Cluster expansion of a lattice gas on the breathing kagome lattice: how to share the energy among clusters

The infinite breathing kagome lattice has sites (0,0), (2,0), (0,2), repeated with periods (5,0) and (0,5), with metric R² = x² + xy + y². Each site has an occupation n = 0 or 1, and H = Σ V nᵢnⱼ + Σ W nᵢnⱼnₖ + Σ Y nᵢnⱼnₖnₗ − Σ μ nᵢ, counting each pair once, with couplings labelled by symmetry class. W acts on every image of the equilateral triangle (0,0), (2,0), (0,2) (1/3 per site). Y acts on every image of the 4-site cluster (−3,0), (0,0), (2,0), (0,2) (2 per site).

class | R² | example | pairs per site
1 | 4 | (0,0) to (2,0) | 1
2 | 9 | (−3,0) to (0,0) | 1
4 | 25 | (0,0) to (5,0) | 2

Bound the ground-state energy per site, E₀, for (V₁, V₂, V₄, W, Y, μ) = (5, −1, 4, −1, −1, 6), (3, 1, 1, 1, −1, 6) and (10, 4, 1, −3, 1, 17).

With spatial averages θ = ⟨n⟩, P = ⟨nᵢnⱼ⟩, T = ⟨nᵢnⱼnₖ⟩ and U = ⟨nᵢnⱼnₖnₗ⟩, the energy per site is E = V₁P₁ + V₂P₂ + 2V₄P₄ + (1/3)WT + 2YU − μθ. If a cluster's energy ε averages to E over its symmetry images, then E₀ ≥ min ε. Equal shares divide each coefficient by the number of such terms in the cluster. Optimized shares, from a linear program, move weight between terms that are congruent under the lattice's symmetries. Consistent marginals also allow differences of congruent products that are not in H, which average to zero too. Every bound is checked exactly on all states. The clusters need not be nested, and a site's letter also stands for its value.

sites | cluster | terms in θ, P₁, P₂, P₄, T, U | states up to symmetry
5 | a (0,−3), b (−3,0), c (0,0), d (2,0), e (0,2) | 5, 3, 3, 2, 1, 2 | 20
7 | a (0,−3), b (−5,0), c (−3,0), d (0,0), e (2,0), f (−5,2), g (0,2) | 7, 6, 3, 4, 2, 4 | 72
9 | a (0,0), b (2,0), c (5,0), d (7,0), e (0,2), f (5,2), g (0,5), k (2,5), l (0,7) | 9, 9, 3, 6, 3, 6 | 104
12 | a (5,−3), b (0,0), c (2,0), d (5,0), e (7,0), f (0,2), g (5,2), k (−3,5), l (0,5), m (2,5), o (5,5), p (0,7) | 12, 9, 9, 12, 3, 12 | 752

The 5-site cluster can be checked by hand. The table below lists its states up to symmetry, with their sums of the terms in θ, P₁, P₂, P₄, T, U, and their energies.
For (5, −1, 4, −1, −1, 6), equal shares for (θ, P₁, P₂, P₄, T, U) are (−6/5, 5/3, −1/3, 4, −1/3, −1), which gives ε₁ ≥ −23/5. Adding −(17/15)(d + e) − (2/15)c + (6/5)(a + b) + (2/3)de − (1/3)(cd + ce) + (1/3)(ac + bc) − (2/3)ab, which averages to 0, gives ε₁′ ≥ −7/3.
For (3, 1, 1, 1, −1, 6), equal shares are (−6/5, 1, 1/3, 1, 1/3, −1), which gives ε₂ ≥ −13/5. Adding −(11/45)(d + e) − (26/45)c + (8/15)(a + b) − (2/9)de + (1/9)(cd + ce) + (1/3)(ac + bc) − (2/3)ab, which averages to 0, gives ε₂′ ≥ −19/9.
For (10, 4, 1, −3, 1, 17), equal shares are (−17/5, 10/3, 4/3, 1, −1, 1), which gives ε₃ ≥ −118/15. Adding −(4/15)(d + e) − (8/5)c + (16/15)(a + b) − (2/3)de + (1/3)(cd + ce), which averages to 0, gives ε₃′ ≥ −6.

abcde | sums of its terms | 15ε₁ | 3ε₁′ | 15ε₂ | 9ε₂′ | 15ε₃ | 3ε₃′
00000 | 0, 0, 0, 0, 0, 0 | 0 | 0 | 0 | 0 | 0 | 0
00001 | 1, 0, 0, 0, 0, 0 | −18 | −7 | −18 | −13 | −51 | −11
00011 | 2, 1, 0, 0, 0, 0 | −11 | −7 | −21 | −19 | −52 | −14
00100 | 1, 0, 0, 0, 0, 0 | −18 | −4 | −18 | −16 | −51 | −15
00101 | 2, 1, 0, 0, 0, 0 | −11 | −7 | −21 | −19 | −52 | −15
00111 | 3, 3, 0, 0, 1, 0 | 16 | −4 | −4 | −12 | −18 | −10
01000 | 1, 0, 0, 0, 0, 0 | −18 | 0 | −18 | −6 | −51 | −7
01001 | 2, 0, 0, 0, 0, 0 | −36 | −7 | −36 | −19 | −102 | −18
01010 | 2, 0, 0, 1, 0, 0 | 24 | 5 | −21 | −10 | −87 | −15
01011 | 3, 1, 0, 1, 0, 0 | 31 | 5 | −24 | −16 | −88 | −18
01100 | 2, 0, 1, 0, 0, 0 | −41 | −4 | −31 | −16 | −82 | −18
01101 | 3, 1, 1, 0, 0, 0 | −34 | −7 | −34 | −19 | −83 | −18
01110 | 3, 1, 1, 1, 0, 0 | 26 | 5 | −19 | −10 | −68 | −15
01111 | 4, 3, 1, 1, 1, 1 | 38 | 5 | −17 | −12 | −19 | −7
11000 | 2, 0, 1, 0, 0, 0 | −41 | −3 | −31 | −15 | −82 | −10
11001 | 3, 0, 1, 1, 0, 0 | 1 | 2 | −34 | −19 | −118 | −18
11011 | 4, 1, 1, 2, 0, 0 | 68 | 14 | −22 | −16 | −104 | −18
11100 | 3, 0, 3, 0, 0, 0 | −69 | −7 | −39 | −19 | −93 | −17
11101 | 4, 1, 3, 1, 0, 0 | −2 | 2 | −27 | −13 | −79 | −14
11111 | 5, 3, 3, 2, 1, 2 | 55 | 11 | −25 | −15 | 0 | 0

For (5, −1, 4, −1, −1, 6), take particles only where x − y ≡ 0 mod 3 (9-site cell). Its moments (θ, P₁, P₂, P₄, T, U) are (1/3, 0, 1/3, 0, 0, 0), so E₀ ≤ −7/3. The table gives a lowest state of each cluster under equal shares, and its lower bounds. Gaps, in brackets, are relative to the ordering energy (a uniformly random configuration’s energy minus this one’s), −1/6 + 7/3 = 13/6. Consistent marginals gain nothing over optimized shares on these clusters.

sites | lowest state | equal | optimized
5 | 11100 | −23/5 (105%) | −7/3
7 | 1011000 | −25/7 (57%) | −7/3
9 | 011011110 | −10/3 (46%) | −22/9 (5.1%)
12 | 110010010011 | −3 (31%) | −7/3

So E₀ = −7/3. On 5 sites equal shares pick 11100, which, averaged over the cluster's symmetries, gives ⟨a⟩ = 1 but ⟨d⟩ = 0, although these are congruent.

For (3, 1, 1, 1, −1, 6), take particles only where x − y ≡ 0, 7, 8 mod 15 (9-site cell). Its moments are (1/3, 0, 0, 0, 0, 0), so E₀ ≤ −2. Gaps, in brackets, are relative to the ordering energy, −19/12 + 2 = 5/12. Consistent marginals gain nothing over optimized shares on these clusters. An entry “same” repeats the bound to its left.

sites | lowest state | equal | optimized
5 | 11100 | −13/5 (144%) | −19/9 (27%)
7 | 1100100 | −18/7 (137%) | −19/9 (27%)
9 | 000111100 | −2 | same
12 | 110010010011 | −3 (240%) | −2

So E₀ = −2.

For (10, 4, 1, −3, 1, 17), take vacancies only where x − y ≡ 0, 7, 8 mod 15 (9-site cell). Its moments are (2/3, 1/3, 1/3, 1/3, 0, 0), so E₀ ≤ −6. Gaps, in brackets, are relative to the ordering energy, −9/2 + 6 = 3/2. Consistent marginals gain nothing over optimized shares on these clusters.

sites | lowest state | equal | optimized
5 | 11001 | −118/15 (124%) | −6
7 | 1100111 | −164/21 (121%) | −6
9 | 101110011 | −7 (67%) | −37/6 (11%)
12 | 110010010011 | −17/2 (167%) | −6

So E₀ = −6.

The linear programs for the two largest clusters took 0.05 s on 9 sites and 0.2 s on 12 sites.